A one-dimensional cluster A₂B₂C with contact forces

The real line holds two bosons A of mass 1, two bosons B of mass 3 and a fixed centre C. H = Σpᵢ²/2mᵢ + Σgᵢⱼδ(xᵢ − xⱼ) over ten pairs (ħ = 1), where g(AA) = 0, g(AB) = −2, g(AC) = −1, g(BB) = 0 and g(BC) = 0. Is A₂B₂C stable, and where is the bottom E of its spectrum?

Decimal bounds, including those on the margin of stability, are rounded outwards (lower ones down, upper ones up). Percentages come from the printed bounds.

A pair of reduced mass μ has the cusp exp(−κ|x|), with κ = −μg: κ(AA) = 0 × 1/2 = 0, κ(AB) = 2 × 3/4 = 3/2, κ(AC) = 1 × 1 = 1, κ(BB) = 0 × 3/2 = 0 and κ(BC) = 0 × 3 = 0. So AB is bound at −½ × 3/2 × 2 = −3/2 and AC is bound at −½ × 1 × 1 = −1/2.

Share each particle's kinetic energy equally among its attractive pairs (three for A, two for B), which then have reduced masses μ(AB) = 2 and μ(AC) = 3. That gives E ≥ −Σμg²/2 = −19.

Barta: E is at least the least Hψ/ψ of any positive ψ. The product ψ of the ten cusps cancels every δ, and decays in each gap at the rate a = Σκ of the pairs spanning it. With vᵢ = −∂ᵢ ln ψ/mᵢ, the 16 orderings up to reflection have
ordering | a | v | Hψ/ψ = −Σ½mv² | probability
AABBC | 4, 8, 5, 2 | −4, −4, 1, 1, 0 | −19 | 72/1835
AABCB | 4, 8, 5, 3 | −4, −4, 1, 0, 1 | −19 | 48/1835
AACBB | 4, 8, 6, 3 | −4, −4, 0, 1, 1 | −19 | 8/367
ABABC | 4, 4, 5, 2 | −4, 0, −1, 1, 0 | −10 | 144/1835
ABACB | 4, 4, 5, 3 | −4, 0, −1, 0, 1 | −10 | 96/1835
ABBAC | 4, 4, 4, 2 | −4, 0, 0, 2, 0 | −10 | 36/367
ABBCA | 4, 4, 4, 4 | −4, 0, 0, 0, 4 | −16 | 18/367
ABCAB | 4, 4, 4, 3 | −4, 0, 0, 1, 1 | −10 | 24/367
ABCBA | 4, 4, 4, 4 | −4, 0, 0, 0, 4 | −16 | 9/367
ACABB | 4, 4, 6, 3 | −4, 0, −2, 1, 1 | −13 | 16/367
ACBAB | 4, 4, 4, 3 | −4, 0, 0, 1, 1 | −10 | 24/367
BAABC | 3, 4, 5, 2 | −1, −1, −1, 1, 0 | −4 | 192/1835
BAACB | 3, 4, 5, 3 | −1, −1, −1, 0, 1 | −4 | 128/1835
BABAC | 3, 4, 4, 2 | −1, −1, 0, 2, 0 | −4 | 48/367
BACAB | 3, 4, 4, 3 | −1, −1, 0, 1, 1 | −4 | 16/367
BBAAC | 3, 6, 4, 2 | −1, −1, 2, 2, 0 | −7 | 32/367
The least value, in AABBC, AABCB and AACBB, proves E ≥ −19. The probabilities go as 1/Πa, halved for ABCBA and BACAB with no separate mirror image, and averaging gives E ≤ −3304/367 ≤ −9.0027.

The v need not be a gradient. Squaring ∂ᵢ + mᵢvᵢ proves E ≥ −max Σ½mv² whenever the separation speeds of two neighbours, before and after their exchange, add up to at least −2g: 0 for AA, 4 for AB, 2 for AC, 0 for BB and 0 for BC. The centre C keeps v = 0. The optimum rounds to this, with v reversed and negated in mirror images.
ordering | v | Σ½mv²
AABBC | −3.15, −3.15, 0.63, 0.63, 0 | 11.1132
AABCB | −3.1, −3.1, 0.77, 0, 0.63 | 11.0947
AACBB | −3.06, −3.06, 0, 0.77, 0.77 | 11.1423
ABABC | −3.79, −1.05, −0.83, 1.11, 0 | 11.0284
ABACB | −3.82, −1.02, −0.89, 0, 1.11 | 11.101
ABBAC | −4.05, −0.86, −0.86, 1.2, 0 | 11.14005
ABBCA | −3.46, −0.07, −0.07, 0, 3.2 | 11.1205
ABCAB | −3.44, −0.35, 0, 1.11, 1.71 | 11.10275
ABCBA | −3.33, 0.07, 0, −0.07, 3.33 | 11.1036
ACABB | −3.1, 0, −1.06, 1.38, 1.38 | 11.08
ACBAB | −3.23, 0, −0.35, 1.21, 1.82 | 11.10085
BAABC | −2.28, −1.02, −1.02, 1.24, 0 | 11.1444
BAACB | −2.26, −1.06, −1.06, 0, 1.24 | 11.0914
BABAC | −2.4, −1.59, −0.51, 1.23, 0 | 11.05065
BACAB | −1.85, −0.94, 0, 0.94, 1.85 | 11.1511
BBAAC | −1.82, −1.82, 1.1, 1.1, 0 | 11.1472
In ABBCA, for instance, AB has 3.39 + 0.61 = 4 with BABCA, BB has 2 × 0 = 0, BC has 0.07 − 0.07 = 0 with ABCBA and CA has 3.2 − 1.2 = 2 with ABBAC. Hence E ≥ −11.1511.

For an upper bound, let the rate in a gap depend freely on the two groups that it separates: a = 3.5 for A–AB₂C, 4.4 for B–A₂BC, 4.5 for C–A₂B₂, 7 for A₂–B₂C, 5.4 for AB–ABC, 6 for AC–AB₂, 7.5 for B₂–A₂C and 6.4 for BC–A₂B.
ordering | probability | v | Σ½mv² | contacts Σga
AABBC | 0.0547 | −3.5, −3.5, 0.2, 19/30, 0 | 12.91 | −14
AABCB | 0.0560 | −3.5, −3.5, 0.2, 0, 22/15 | 15.54 | −14
AACBB | 0.0478 | −3.5, −3.5, 0, 31/30, 22/15 | 17.08 | −7
ABABC | 0.0709 | −3.5, −19/30, −1, 19/30, 0 | 7.828 | −7 − 10.8 − 12.8 = −30.6
ABACB | 0.0726 | −3.5, −19/30, −1, 0, 22/15 | 10.45 | −7 − 10.8 − 6.4 = −24.2
ABBAC | 0.0757 | −3.5, −19/30, −0.2, 1.5, 0 | 7.912 | −7 − 12 − 4.5 = −23.5
ABBCA | 0.0973 | −3.5, −19/30, −0.2, 0, 3.5 | 12.91 | −7 − 3.5 = −10.5
ABCAB | 0.0860 | −3.5, −19/30, 0, 1, 22/15 | 10.45 | −7 − 5.4 − 8.8 = −21.2
ABCBA | 0.0541 | −3.5, −19/30, 0, 19/30, 3.5 | 13.45 | −7 − 7 = −14
ACABB | 0.0557 | −3.5, 0, −1.5, 31/30, 22/15 | 12.08 | −3.5 − 6 − 15 = −24.5
ACBAB | 0.0774 | −3.5, 0, 0.2, 1, 22/15 | 9.912 | −3.5 − 10.8 − 8.8 = −23.1
BAABC | 0.0564 | −22/15, −1, −1, 19/30, 0 | 4.828 | −8.8 − 12.8 = −21.6
BAACB | 0.0577 | −22/15, −1, −1, 0, 22/15 | 7.453 | −8.8 − 6.4 = −15.2
BABAC | 0.0602 | −22/15, −1, −0.2, 1.5, 0 | 4.912 | −8.8 − 10.8 − 12 − 4.5 = −36.1
BACAB | 0.0342 | −22/15, −1, 0, 1, 22/15 | 7.453 | −8.8 − 5.4 − 5.4 − 8.8 = −28.4
BBAAC | 0.0433 | −22/15, −31/30, 1.5, 1.5, 0 | 7.078 | −15 − 4.5 = −19.5
The unrounded entries give E ≤ −10.2425, and sums of 3, 8 and 24 such functions, with identical particles told apart and then symmetrized, give −10.3108, −10.4567 and −10.5261 (3.4 s).

Against E ≤ −10.5261, relative gaps are 81% for shared kinetic energy, 81% for Barta and 5.5% for the unrounded v, whose bound is −11.1056 (30 ms). Uncertified, the optimum's multipliers (and the trial state) give probability 0.122 (0.099) to ABBCA, 0.097 (0.096) to ABCAB and 0.078 (0.081) to ABACB, the trial state's three likeliest orderings, while ⟨δ⟩ is 1.51 (1.46) for AA, 2.20 (2.11) for AB, 2.29 (2.07) for AC, 1.60 (1.86) for BB and 1.83 (2.15) for BC.

The same bound on the fragments gives thresholds of at least −7.8234 for C + A₂B₂, at least −5.3923 for B + A₂BC, at least −5.0456 for A + AB₂C, at least −4.1114 for AC + AB₂, at least −4.0489 for AB + ABC, at least −3.0484 for BC + A₂B, −1 for B₂ + A₂C and 0 for A₂ + B₂C. So A₂B₂C is stable, by at least 2.7027, or about 26% of |E|.